The transverse-field Ising model on an 11-site fragment of the honeycomb lattice, at Γ = 3

With Pauli matrices on 11 sites, H = C − Γ Σ Xᵢ and C = Σ J ZᵢZⱼ over 11 bonds:
J = 1 on 1–2, 1–5, 2–6, 3–4, 3–7, 5–8, 6–7, 6–9, 7–10, 8–9, 10–11
Bound the lowest energy E₀.

Bounds are rounded outwards (lower ones down, upper ones up), and the values g(b) are rounded down before they are summed. Errors come from the printed bounds.

C is least, −11, in 2 configurations, such as {1,3,6,8,10} down. So −11 − 11×3 = −44 ≤ E₀ ≤ −33, the energy with every X = 1. Give each site half of its bonds' energy, of size at most ½Σ|J|. Xᵢ anticommutes with that, so E₀ ≥ −2×√(3² + 0.5²) − 7×√(3² + 1²) − 2×√(3² + 1.5²) ≥ −34.927.

No off-diagonal element is positive, so E₀ ≥ min Hψ/ψ over configurations, for any ψ > 0 (Barta). Take ψ = r^(C/2) with r = 0.85. If flipping site i raises C by 2bᵢ, then Hψ/ψ = Σ g(bᵢ) with g(b) = −b/2 − 3×0.85ᵇ, which is at least −3.343 at b = 3, −3.168 at 2, −3.05 at 1, −3 at 0, −3.03 at −1, −3.153 at −2, −3.385 at −3. The worst configuration at each value of C:
C | configurations | down spins of the worst | Hψ/ψ
−11 | 2 | {1,3,6,8,10} | 2g(3) + 7g(2) + 2g(1) ≥ −34.962
−9 | 10 | {2,4,5,7,9} | 2g(3) + 6g(2) + g(1) + g(0) + g(−1) ≥ −34.774
−7 | 50 | {1,3,6,8} | g(3) + 6g(2) + 2g(1) + g(−1) + g(−2) ≥ −34.634
−5 | 170 | {1,4,6,8} | g(3) + 5g(2) + g(1) + g(0) + 2g(−1) + g(−2) ≥ −34.446
−3 | 340 | {3,6,10} | 2g(3) + 2g(2) + 2g(1) + 2g(0) + 3g(−2) ≥ −34.581
−1 | 452 | {2,5,9} | 5g(2) + g(1) + 2g(−1) + 2g(−2) + g(−3) ≥ −34.641
1 | 452 | {1,2,3,5,6,8,9,10} | g(3) + 2g(2) + 2g(1) + g(−1) + 5g(−2) ≥ −34.574
3 | 340 | {1,8} | 3g(2) + 2g(0) + 2g(−1) + 2g(−2) + 2g(−3) ≥ −34.64
5 | 170 | {1,4} | g(2) + g(1) + 3g(0) + g(−1) + 3g(−2) + 2g(−3) ≥ −34.477
7 | 50 | {1,2,3,5…10} | 2g(1) + 2g(0) + 5g(−2) + 2g(−3) ≥ −34.635
9 | 10 | {4} | g(1) + g(0) + g(−1) + 6g(−2) + 2g(−3) ≥ −34.768
11 | 2 | {} | 2g(−1) + 7g(−2) + 2g(−3) ≥ −34.901
So Barta's bound is E₀ ≥ −34.962.

The eigenvector certifies −33.92678 ≤ E₀ ≤ −33.92677. It has mean X ≈ 0.97, and weight ≈ 0.0065 on the 2 minima of C. Optimized Barta and Rayleigh bounds, with sizes counted after symmetry, and errors from that upper end relative to the 0.92677 that it gains below −33:
  log ψ ∝ C (1 parameter): −34.937 (109%) and −33.9182 (0.92%)
  a weight per bond (6 parameters): −34.885 (103%) and −33.9182 (0.92%)
  + ZᵢZⱼ at distance 2 (14 parameters, 0.1 s): −34.094 (18%) and −33.92639 (0.041%)
  + all ZᵢZⱼ (27 parameters, 0.2 s): −33.962 (3.8%) and −33.92675 (<0.01%)
  + any function of each bᵢ (29 parameters, 0.3 s): −33.943 (1.8%) and −33.92677 (<0.01%)
Minimizing ⟨H⟩ subject only to ⟨O†O⟩ ≥ 0 needs no enumeration. It gives −33.944 (1.9%; 88 moments) with O spanned by 1 and single Paulis, −33.944 (1.9%; 144 moments) with bond ZZ too and −33.92693 (0.017%; 651 moments, 0.5 s) with all bond strings.

The two simple lower bounds at other fields, each retuned:
Γ | anticommutation ≥ | r | Barta ≥ | E₀ ≤
0.25 | −11.38 | 0.381 | −11.48 | −11.19
1 | −15.75 | 0.6512 | −15.83 | −14.23
10 | −110.60 | 0.9513 | −110.61 | −110.27